Rydberg blockade on a 16-site patch of the square lattice, at detuning Δ = 1

16 atoms sit on a square grid of spacing 1 (dots are empty):
  .  1  .  2  .
  3  4  5  6  7
  .  8  .  9  .
 10 11 12 13 14
  . 15  . 16  .
A radius of 2.1 blockades 50 pairs. No such pair may be doubly excited. In units of half the Rabi frequency, H = −Σ σˣᵢ − Δk on the allowed configurations, where k counts excited atoms and Δ = 1. Bound the lowest energy E₀.

Bounds, including those on Hψ/ψ, ⟨k⟩ and the cliques' levels, are rounded outwards (lower ones down, upper ones up). Widths come from the printed bounds.

Keeping the blockade only inside the cliques {1,3,4}, {2,5,6,7,9}, {8,10,11,12,15}, {13,14,16} enlarges the space, which can only lower the energy. Each clique is then a superatom whose drive grows as √size, with lowest level −(1 + √(1 + 4×5))/2 > −2.792 and −(1 + √(1 + 4×3))/2 > −2.303, so E₀ ≥ −2×2.792 − 2×2.303 = −10.19.

Off-diagonal elements are ≤ 0, so E₀ ≥ min Hψ/ψ for any ψ > 0 (Barta). The N(k) configurations with k excitations leave at most F(k) atoms free to be excited. Take ψ = 0.64ᵏ. Then Hψ/ψ (last column) is lowest for an excited set that leaves the most free:
k | N | such a set | its free atoms | F | −k/0.64 − k − 0.64F ≥
0 | 1 | {} | {1…16} | 16 | −10.24
1 | 16 | {1} | {6,7,9…16} | 10 | −8.97
2 | 70 | {1,6} | {10,11,12,14,15,16} | 6 | −8.97
3 | 92 | {1,6,14} | {10,11,15} | 3 | −9.61
4 | 26 | {1,6,10,14} | {} | 0 | −10.25
So this ψ gives E₀ ≥ −10.25. From above, ψ = 0.65ᵏ weights the rows by N×0.4225ᵏ ≈ 1, 6.76, 12.5, 6.94, 0.828. The unrounded weights give ⟨k⟩ ≥ 1.994, so E₀ ≤ −(1 + 2/0.65)⟨k⟩ ≤ −8.12.

Now let ψ be any function of k. Barta gives E₀ ≥ −9.37 if every ratio r(k) = ψ(k+1)/ψ(k) has F(k)r(k) ≤ 9.37 − k − k/r(k−1). Rounding each down:
  r(0) = 9.37/16 → 0.585
  r(1) = (9.37 − 1 − 1/0.585)/10 → 0.666
  r(2) = (9.37 − 2 − 2/0.666)/6 → 0.727
  r(3) = (9.37 − 3 − 3/0.727)/3 → 0.747
and finally 9.37 − 4 − 4/0.747 ≈ 0.015 ≥ 0. This is a tridiagonal eigenproblem with squared off-diagonals (k+1)F(k) = 16, 20, 18, 12. Rayleigh's upper bound replaces F(k) by its mean (k+1)N(k+1)/N(k), giving 16, 2²×70/16 ≈ 17.5, 3²×92/70 ≈ 11.8, 4²×26/92 ≈ 4.52.

Or each excited atom brings its own factor:
atoms | neighbours | factor | true occupation ≈
1, 2, 3, 7, 10, 14, 15, 16 | 1: {2,3,4,5,8} | 0.71 | 0.19
4, 6, 11, 13 | 4: {1,3,5,6,8,11} | 0.71 | 0.16
5, 8, 9, 12 | 5: {1,2,3,4,6,7,8,9,12} | 0.26 | 0.02
Of the 205 configurations, none is worse than the first of these three:
  {4,9,10} excited, none free: −3 − 2/0.71 − 1/0.26 ≥ −9.664
  {1,9,10} excited, none free: −3 − 2/0.71 − 1/0.26 ≥ −9.664
  {2,4,10,13} excited, none free: −4 − 4/0.71 ≥ −9.634
So E₀ ≥ −9.664, against −10.25 with one factor.

Barta's and Rayleigh's bounds, each optimized separately, with parameters counted after symmetry and widths relative to the 4.4579 that driving provably gains below −4:
  ψ(k), from the two tridiagonal eigenvalues (4 parameters): [−9.3650, −8.2010], 26%
  a factor per excited atom (3 parameters): [−9.6091, −8.3724], 28%
  × a function of k (6 parameters): [−9.0733, −8.4091], 15%
  × a factor per free atom (9 parameters): [−8.6036, −8.4550], 3.3%
  × pair factors at distance 2 in the blockade graph (16 parameters): [−8.5321, −8.4561], 1.7%
  eigenvector (all 205 configurations): [−8.4580, −8.4579]

Elsewhere ψ(k) gives [−3.14, −3.01] at Δ = −4, [−7.23, −6.45] at Δ = 0, [−12.07, −10.60] at Δ = 2 and [−80.60, −80.22] at Δ = 20. For large Δ the ends approach −4Δ − 12/Δ and −4Δ − 4.52/Δ.